Ground-state phase diagram of the Blume–Capel model on the fcc lattice

The infinite fcc lattice consists of the integer points (x, y, z) with x + y + z even, with metric R² = x² + y² + z². Each site has a spin S = 0 or ±1, and H = Σ J SᵢSⱼ + Σ D Sᵢ², counting each pair once, with couplings labelled by symmetry class.

class | R² | example | pairs per site
1 | 2 | (0,0,0) to (1,1,0) | 6
3 | 6 | (0,0,0) to (2,1,1) | 12

Bound the ground-state energy per site, E₀, for all real J₁, J₃ and D.

With spatial averages Q = ⟨S²⟩ and C = ⟨SᵢSⱼ⟩, the energy per site is E = DQ + 6J₁C₁ + 12J₃C₃. An inequality that holds in every state of a small cluster can be averaged over all the cluster's symmetry images. That makes it a linear constraint on these moments in any configuration, periodic or not. Below, a, b, c, … are the values on a cluster's sites, in order, and brackets give the classes of their pairs.

On the equilateral triangle a (1,2,−1), b (0,0,0), c (2,1,1) [all pairs in class 3], ab + ac + bc ≥ −1 in all 3³ states, so L₁ = 1 + 3C₃ ≥ 0.
On the centred triangle a (0,1,−1), b (−1,−1,0), c (0,0,0), d (1,0,1) [ac, bc, cd in class 1; ab, ad, bd in 3], a² + b² + d² + 2ab − ac + 2ad − bc + 2bd − cd ≥ 0 in all 3⁴ states, so L₂ = Q − C₁ + 2C₃ ≥ 0.
On the sites of L₂, a² + b² + d² + 2ab + ac + 2ad + bc + 2bd + cd ≥ 0 in all 3⁴ states, so L₃ = Q + C₁ + 2C₃ ≥ 0.
On the regular tetrahedron a (0,0,0), b (1,1,0), c (1,0,1), d (0,1,1), add these lines, whose means follow the arrows:
  a² + b² + c² + d² → 4Q
  2(ab + ac + ad + bc + bd + cd) → 12C₁
Over 3⁴ states the least sum is 0, so L₄ = Q + 3C₁ ≥ 0.
On the rhombus a (0,0,0), b (1,1,0), c (−1,0,1), d (0,1,1), add:
  2(b² + c²) + a² + d² → 6Q
  2ad − 3(ab + ac + bd + cd) → −10C₁
  4bc → 4C₃
Over 3⁴ states the least sum is 0, so L₅ = 3Q − 5C₁ + 2C₃ ≥ 0.
On the sites of L₂, 2c² + ab − 2ac + ad − 2bc + bd − 2cd ≥ −1 in all 3⁴ states, so L₆ = 1 + 2Q − 6C₁ + 3C₃ ≥ 0.
On the centred triangle a (0,1,−1), b (−1,−1,0), c (0,0,0), d (1,0,1), add:
  2c² + a² + b² + d² → 5Q
  −3(ac + bc + cd) → −9C₁
  2(ab + ad + bd) → 6C₃
Over 3⁴ states the least sum is 0, so L₇ = 5Q − 9C₁ + 6C₃ ≥ 0.
On the octahedron a (1,0,−1), b (0,1,−1), c (0,0,0), d (2,2,0), e (2,1,1), f (1,2,1) [ab, ac, bc, de, df, ef in 1; ad, ae, bd, bf, ce, cf in 3; af, be, cd in a further class 4, with R² = 8], the integer N = a+b+c−d−e−f has ⟨N⟩ = 0 and ⟨N²⟩ = 6Q + 12C₁ − 12C₃ − 6C₄, so N(N−1) ≥ 0 gives Q + 2C₁ − 2C₃ − C₄ ≥ 0. On a (0,0,0), b (2,0,0), c (1,1,0), d (2,2,0), e (0,1,1), f (1,2,1), g (1,1,2) [ac, ae, bc, cd, ce, cf, df, ef, eg, fg in 1; ab, bd, cg in a further class 2, with R² = 4; af, ag, be, bf, bg, de, dg in 3; ad in 4], N = e+f+2g−a−b−c−d has ⟨N⟩ = 0 and ⟨N²⟩ = 10Q + 8C₁ − 20C₃ + 2C₄, so N(N−1) ≥ 0 gives 5Q + 4C₁ − 10C₃ + C₄ ≥ 0. Adding these two cancels C₄ and leaves 6Q + 6C₁ − 12C₃ ≥ 0, or L₈ = Q + C₁ − 2C₃ ≥ 0.

These, with the obvious 1 − Q ≥ 0, enclose a polytope with 7 vertices. As E is linear, its least value at a vertex bounds E₀ from below.

vertex | k with Lₖ = 0 | Q | C₁ | C₃ | E
I | 5, 6, 8 | 1 | 1 | 1 | 6J₁ + 12J₃ + D
II | 2, 3, 4, 5, 7, 8 | 0 | 0 | 0 | 0
III | 1, 3, 4 | 1 | −1/3 | −1/3 | D − 2J₁ − 4J₃
IV | 1, 2, 3 | 2/3 | 0 | −1/3 | (2D − 12J₃)/3
V | 1, 2, 6, 7 | 1 | 1/3 | −1/3 | 2J₁ − 4J₃ + D
VI | 4, 8 | 1 | −1/3 | 1/3 | 4J₃ + D − 2J₁
VII | 5, 6, 7 | 2/3 | 4/9 | 1/9 | (8J₁ + 4J₃ + 2D)/3

Periodic structures realize these:
I: S = +1 everywhere.
II: S = 0 everywhere.
III: S = −1 where y ≡ 0 mod 2; otherwise S = +1 (2-site cell).
IV: S = −1 where z ≡ 0 mod 3; S = +1 for 1; otherwise S = 0 (3-site cell).
V: S = −1 where z ≡ 0, 1 mod 4; otherwise S = +1 (4-site cell).
VI: S = −1 where 2x + z ≡ 0, 1 mod 4; otherwise S = +1 (4-site cell).
VII: S = −1 where z ≡ 0, 1 mod 6; S = +1 for 3, 4; otherwise S = 0 (6-site cell).

As all 7 are realized, the bound is always exact. A realized vertex is a ground state wherever no adjacent vertex (in brackets) is lower:
I: 6J₁ + 12J₃ + D ≤ 0 (II), J₁ + 4J₃ ≤ 0 (V), J₁ + J₃ ≤ 0 (VI), 10J₁ + 32J₃ + D ≤ 0 (VII).
II: 6J₁ + 12J₃ + D ≥ 0 (I), D ≥ 2J₁ + 4J₃ (III), D ≥ 6J₃ (IV), 2J₁ + D ≥ 4J₃ (V), 4J₃ + D ≥ 2J₁ (VI), 4J₁ + 2J₃ + D ≥ 0 (VII).
III: 2J₁ + 4J₃ ≥ D (II), 6J₁ ≥ D (IV), J₁ ≥ 0 (V), J₃ ≥ 0 (VI).
IV: 6J₃ ≥ D (II), D ≥ 6J₁ (III), 6J₁ + D ≥ 0 (V).
V: J₁ + 4J₃ ≥ 0 (I), 4J₃ ≥ 2J₁ + D (II), J₁ ≤ 0 (III), 6J₁ + D ≤ 0 (IV), 2J₁ + 16J₃ ≥ D (VII).
VI: J₁ + J₃ ≥ 0 (I), 2J₁ ≥ 4J₃ + D (II), J₃ ≤ 0 (III).
VII: 10J₁ + 32J₃ + D ≥ 0 (I), 4J₁ + 2J₃ + D ≤ 0 (II), D ≥ 2J₁ + 16J₃ (V).

The last table starts from the box in which each moment has its own range, and admits the Lₖ by cluster size. It counts the region's vertices and those that a structure realizes. The searches whose results were kept took 0.3 s, with candidate clusters and inequalities already listed.

inequalities | vertices | realized | relative volume
none | 8 | 1 | 12.5
up to 3 sites | 8 | 1 | 8.31
up to 4 sites | 9 | 6 | 2.36
up to 7 sites | 7 | 7 | 1.00